Sharing the field among bonds: the XYZ model in a field on an infinite sawtooth chain

Each site has a spin ½ with Pauli matrices X, Y, Z, and a string is a product of these. H is the sum of h over all shifts of the site numbers by multiples of 2. Enclose the ground-state energy per cell, e₀, for
  (a) h = −3X₁X₂ + Y₁Y₂ + Z₁Z₂ − 5X₁X₃ − 2X₂X₃ + Y₂Y₃ + Z₂Z₃ − 6Z₁ − 4Z₂
  (b) h = −3X₁X₂ − Y₁Y₂ + 2Z₁Z₂ − 2X₁X₃ − Y₁Y₃ − 5X₂X₃ − 2Y₂Y₃ − Z₂Z₃ − 8Z₁ − 6Z₂
  (c) h = −3X₁X₂ − Y₁Y₂ − Z₁Z₂ − 5X₁X₃ − Y₁Y₃ + 2Z₁Z₃ − 2X₂X₃ − Y₂Y₃ − Z₂Z₃ − 6Z₁ − 6Z₂
  (d) h = −3X₁X₂ − Y₁Y₂ − Z₁Z₂ − 4X₁X₃ − Y₁Y₃ + Z₁Z₃ − 5X₂X₃ − Y₂Y₃ − Z₂Z₃ − 3Z₁ − Z₂

Bounds are rounded outwards (lower ones down, upper ones up). Percentages come from the rounded numbers as printed.

(a) Giving each term its own lowest eigenvalue, e₀ ≥ −24. On one bond, ZZ = q = ±1 is conserved, so YY = −qXX and the second Z is q times the first. That leaves two anticommuting strings, so xXX + yYY + zZZ with fields −b and −b′ has the lowest level qz − √((x − qy)² + (b + qb′)²), listed below for q = 1 and then −1. Each site's field may be divided among its bonds so as to raise the total. Split h, up to shifts, into the left sides of
  −3X₁X₂ + Y₁Y₂ + Z₁Z₂ − Z₁ − (5/2)Z₂ ≥ min(1 − √(4² + (7/2)²), −1 − √(2² + (3/2)²)) = 1 − √113/2
  −5X₁X₃ − (3/2)Z₁ − (5/2)Z₃ ≥ min(−√(5² + 4²), −√(5² + 1²)) = −√41
  −2X₂X₃ + Y₂Y₃ + Z₂Z₃ − (3/2)Z₂ − Z₃ ≥ min(1 − √(3² + (5/2)²), −1 − √(1² + (1/2)²)) = 1 − √61/2
So e₀ ≥ 2 − √41 − √61/2 − √113/2 ≥ −13.6234.

For an upper bound, take the state (unnormalized, with Z = 1 on ↑), repeated every two sites:
  6|↑↑⟩ + 3|↑↓⟩ + 4|↓↑⟩ + 2|↓↓⟩ on sites 1 and 2, with ⟨X₁⟩ = 12/13, ⟨Y₁⟩ = ⟨Y₂⟩ = ⟨Y₁Y₂⟩ = 0, ⟨Z₁⟩ = 5/13, ⟨X₂⟩ = 4/5, ⟨Z₂⟩ = 3/5, ⟨X₁X₂⟩ = 48/65, ⟨Z₁Z₂⟩ = 3/13
A term's mean is the product of its parts' means in the blocks. This gives ⟨h⟩ = −3·(48/65) + 3/13 − 5·(12/13)·(12/13) − 2·(4/5)·(12/13) + (3/5)·(5/13) − 6·(5/13) − 4·(3/5) ≤ −12.1988.

Hence −13.6234 ≤ e₀ ≤ −12.1988, a gap of 12% of the trial energy's depth below the spectrum's mean (at 0). A ring of 12 sites gives −12.273 (uncertified).

(b) Term by term, e₀ ≥ −31. Split h, up to shifts, into the left sides of
  −3X₁X₂ − Y₁Y₂ + 2Z₁Z₂ − (7/2)Z₁ − 4Z₂ ≥ min(2 − √(2² + (15/2)²), −2 − √(4² + (1/2)²)) = −2 − √65/2
  −2X₁X₃ − Y₁Y₃ − (3/2)Z₁ − Z₃ ≥ min(−√(1² + (5/2)²), −√(3² + (1/2)²)) = −√37/2
  −5X₂X₃ − 2Y₂Y₃ − Z₂Z₃ − 2Z₂ − 2Z₃ ≥ min(−1 − √(3² + 4²), 1 − √(7² + 0²)) = −6
So e₀ ≥ −8 − √37/2 − √65/2 ≥ −15.0726.

For an upper bound, take these blocks side by side, repeated every two sites:
  2|↑⟩ + |↓⟩ on site 1, with ⟨X₁⟩ = 4/5, ⟨Y₁⟩ = 0, ⟨Z₁⟩ = 3/5
  2|↑⟩ + |↓⟩ on site 2, with ⟨X₂⟩ = 4/5, ⟨Y₂⟩ = 0, ⟨Z₂⟩ = 3/5
This gives ⟨h⟩ = −3·(4/5)·(4/5) + 2·(3/5)·(3/5) − 2·(4/5)·(4/5) − 5·(4/5)·(4/5) − (3/5)·(3/5) − 8·(3/5) − 6·(3/5) = −14.44.

Hence −15.0726 ≤ e₀ ≤ −14.44, a gap of 4.4% of the trial energy's depth below the spectrum's mean (at 0). A ring of 12 sites gives −14.503.

(c) Term by term, e₀ ≥ −29. Split h, up to shifts, into the left sides of
  −3X₁X₂ − Y₁Y₂ − Z₁Z₂ + (1/2)Z₁ − (7/2)Z₂ ≥ min(−1 − √(2² + 3²), 1 − √(4² + 4²)) = 1 − 4√2
  −5X₁X₃ − Y₁Y₃ + 2Z₁Z₃ − (7/2)Z₁ − (7/2)Z₃ ≥ min(2 − √(4² + 7²), −2 − √(6² + 0²)) = −8
  −2X₂X₃ − Y₂Y₃ − Z₂Z₃ − (5/2)Z₂ + (1/2)Z₃ ≥ min(−1 − √(1² + 2²), 1 − √(3² + 3²)) = 1 − 3√2
So e₀ ≥ −6 − 7√2 ≥ −15.8995.

For an upper bound, take these blocks side by side, repeated every two sites:
  5|↑⟩ + 3|↓⟩ on site 1, with ⟨X₁⟩ = 15/17, ⟨Y₁⟩ = 0, ⟨Z₁⟩ = 8/17
  3|↑⟩ + |↓⟩ on site 2, with ⟨X₂⟩ = 3/5, ⟨Y₂⟩ = 0, ⟨Z₂⟩ = 4/5
This gives ⟨h⟩ = −3·(15/17)·(3/5) − (8/17)·(4/5) − 5·(15/17)·(15/17) + 2·(8/17)·(8/17) − 2·(3/5)·(15/17) − (4/5)·(8/17) − 6·(8/17) − 6·(4/5) ≤ −14.4733.

Hence −15.8995 ≤ e₀ ≤ −14.4733, a gap of 9.9% of the trial energy's depth below the spectrum's mean (at 0). A ring of 12 sites gives −14.600.

(d) Term by term, e₀ ≥ −22. Split h, up to shifts, into the left sides of
  −3X₁X₂ − Y₁Y₂ − Z₁Z₂ − (1/2)Z₂ ≥ min(−1 − √(2² + (1/2)²), 1 − √(4² + (1/2)²)) = −1 − √17/2
  −4X₁X₃ − Y₁Y₃ + Z₁Z₃ − (3/2)Z₁ − (3/2)Z₃ ≥ min(1 − √(3² + 3²), −1 − √(5² + 0²)) = −6
  −5X₂X₃ − Y₂Y₃ − Z₂Z₃ − (1/2)Z₂ ≥ min(−1 − √(4² + (1/2)²), 1 − √(6² + (1/2)²)) = −1 − √65/2
So e₀ ≥ −8 − √17/2 − √65/2 ≥ −14.0927.

For an upper bound, take these blocks side by side, repeated every two sites:
  6|↑⟩ + 5|↓⟩ on site 1, with ⟨X₁⟩ = 60/61, ⟨Y₁⟩ = 0, ⟨Z₁⟩ = 11/61
  6|↑⟩ + 5|↓⟩ on site 2, with ⟨X₂⟩ = 60/61, ⟨Y₂⟩ = 0, ⟨Z₂⟩ = 11/61
This gives ⟨h⟩ = −3·(60/61)·(60/61) − (11/61)·(11/61) − 4·(60/61)·(60/61) + (11/61)·(11/61) − 5·(60/61)·(60/61) − (11/61)·(11/61) − 3·(11/61) − 11/61 ≤ −12.3636.

Hence −14.0927 ≤ e₀ ≤ −12.3636, a gap of 14% of the trial energy's depth below the spectrum's mean (at 0). A ring of 12 sites gives −12.434.